Bounds on the magnetization curve of the spin-3/2 Heisenberg antiferromagnet on the plaquette square lattice, J = (2/3, 1)

Spins 3/2 sit on the infinite plaquette square lattice. Its 2D cell has four sites (A1 to A4), and A2(0,−1) is A2 shifted by (0,−1) cells. Each cell's eight bonds form two symmetry classes:
class 1, J₁ = 2/3: A1–A2, A1–A4, A2–A3, A3–A4 (making squares)
class 2, J₂ = 1: A1–A2(0,−1), A1–A4(−1,0), A2–A3(−1,0), A3–A4(0,1) (making squares)
H = Σ J Sᵢ·Sⱼ − h Σ Sᶻᵢ counts each bond once, with ħ = 1. Bound the ground-state energy per site e at every h ≥ 0, and the field h* at which all spins become polarized.

Decimal bounds and ranges are rounded outwards (lower ends down, upper ends up). Gaps come from the rounded bounds.

Let c₁, c₂ be the mean of ⟨S·S⟩ over each class, and m that of ⟨Sᶻ⟩. Then e = (2/3)c₁ + c₂ − hm. A piece with total spin T has Tᶻ ≤ T, so any rising line under its levels, plotted against T, is an operator inequality in Tᶻ. Averaged over the piece's symmetry copies, it holds for these means in any state. S₁, S₂, … are a piece's spins as listed, and a sum of spins shares its letter with its quantum number.

The bond A1–A2 has levels −15/4, −11/4, −3/4, 9/4 at T = 0, 1, 2, 3, so c₁ ≥ max[−15/4, 2m − 15/4, 4m − 19/4, 6m − 27/4].
The bond A1–A2(0,−1) likewise gives c₂ ≥ max[−15/4, 2m − 15/4, 4m − 19/4, 6m − 27/4].
(a) On the square {A1, A3(−1,0), A2, A4(−1,0)} (opposite corners first), K = S₁+S₂, L = S₃+S₄ and T = K+L give K·L = (1/2)T(T+1) − (1/2)L(L+1) − (1/2)K(K+1). Its lowest level for each T is −12, −11, −9, −6, −2, 3, 9 at T = 0, 1, 2, 3, 4, 5, 6, and Tᶻ averages to 4m. So
  2c₁ + 2c₂ ≥ max[−12, 4m − 12, 8m − 13, 12m − 15, 16m − 18, 20m − 22, 24m − 27].
(b) The square {A1, A3(−1,−1), A2(0,−1), A4(−1,0)} (opposite corners first) has the levels of (a), and Tᶻ averages to 4m. So
  4c₂ ≥ max[−12, 4m − 12, 8m − 13, 12m − 15, 16m − 18, 20m − 22, 24m − 27].
(c) On the four-arm star {A1, A2, A4, A2(0,−1), A4(−1,0)}, K = S₂+S₃+S₄+S₅ and T = S₁+K give S₁·K = (1/2)T(T+1) − (1/2)K(K+1) − 15/8. Its lowest level for each T is −9/2, −6, −15/2, −9, −21/2, −5, 3/2, 9 at T = 1/2, 3/2, 5/2, 7/2, 9/2, 11/2, 13/2, 15/2, and Tᶻ averages to 5m. So
  2c₁ + 2c₂ ≥ max[−21/2, (55/2)m − 141/4, (65/2)m − 163/4, (75/2)m − 189/4].

Minimizing e under these, with c₁ ≤ 9/4, c₂ ≤ 9/4 and |m| ≤ 3/2, gives a broken line:
h | optimal c₁, c₂ | optimal m | e ≥
0 to 1/3 | −9/4, −3 | 0 | −9/2
1/3 to 2/3 | −5/2, −11/4 | 1/4 | −53/12 − (1/4)h
2/3 to 10/3 | −21/8, −21/8 | 5/16 | −35/8 − (5/16)h
10/3 to 5 | −9/4, −9/4 | 1/2 | −15/4 − (1/2)h
5 to 20/3 | −3/2, −3/2 | 3/4 | −5/2 − (3/4)h
20/3 to 25/3 | −1/2, −1/2 | 1 | −5/6 − h
25/3 to 10 | 3/4, 3/4 | 5/4 | 5/4 − (5/4)h
above 10 | 9/4, 9/4 | 3/2 | 15/4 − (3/2)h
As e is concave in h, and its slope is at least −3/2, only the corners need proof, each by a positive combination of the inequalities. For example:
  h = 0: e = (1/3)c₂ + (2/3)(c₁ + c₂) ≥ −1 − 7/2 = −9/2
  h = 5: e = (2/3)(c₁ + c₂ − 6m) + (1/3)(c₂ − 3m) ≥ −5 − 5/4 = −25/4
  h = 10: e = (2/3)(c₁ − 6m) + (c₂ − 6m) ≥ −9/2 − 27/4 = −45/4

Trial states give upper bounds. In the cone state the spins have azimuth 0° at A1, 180° at A2, 0° at A3, 180° at A4 in every cell, and one polar angle θ. So e ≤ −(15/4) sin²θ + (15/4) cos²θ − (3/2)h cos θ, which is least at cos θ = (1/10)h, up to 1.
State 1 has A1 and A3 down and the rest up: c₁ = −9/4, c₂ = −9/4 and m = 0, so e ≤ −15/4.
State 2 has all spins up: c₁ = 9/4, c₂ = 9/4 and m = 3/2, so e ≤ 15/4 − (3/2)h.

The pieces are added one at a time below. Gaps are relative to 3.750, the size of the trial energy at h = 0. The last column is what the inequalities allow once e is at most the trial energy, before that is rounded.
h | e ≥ from bonds | with (a) | with (b) | with (c) | e ≤ | gap | m over its saturated value
0 | −6.250 | −5.250 | −5.000 | −4.500 | −3.750 (state 1) | 20% | ≤ 0.34
2 | −6.250 | −5.250 | −5.084 | −5.000 | −4.050 (cone) | 25% | ≤ 0.49
4 | −6.584 | −5.917 | −5.750 | −5.750 | −4.950 (cone) | 21% | 0.08 to 0.64
6 | −7.584 | −7.084 | −7.000 | −7.000 | −6.450 (cone) | 15% | 0.25 to 0.78
8 | −9.250 | −8.917 | −8.834 | −8.834 | −8.550 (cone) | 7.6% | 0.52 to 0.90

Above h = 10 the lower bound equals the polarized state's energy, so h* ≤ 10. The cone is lower than that state up to h = 10. So h* = 10 exactly.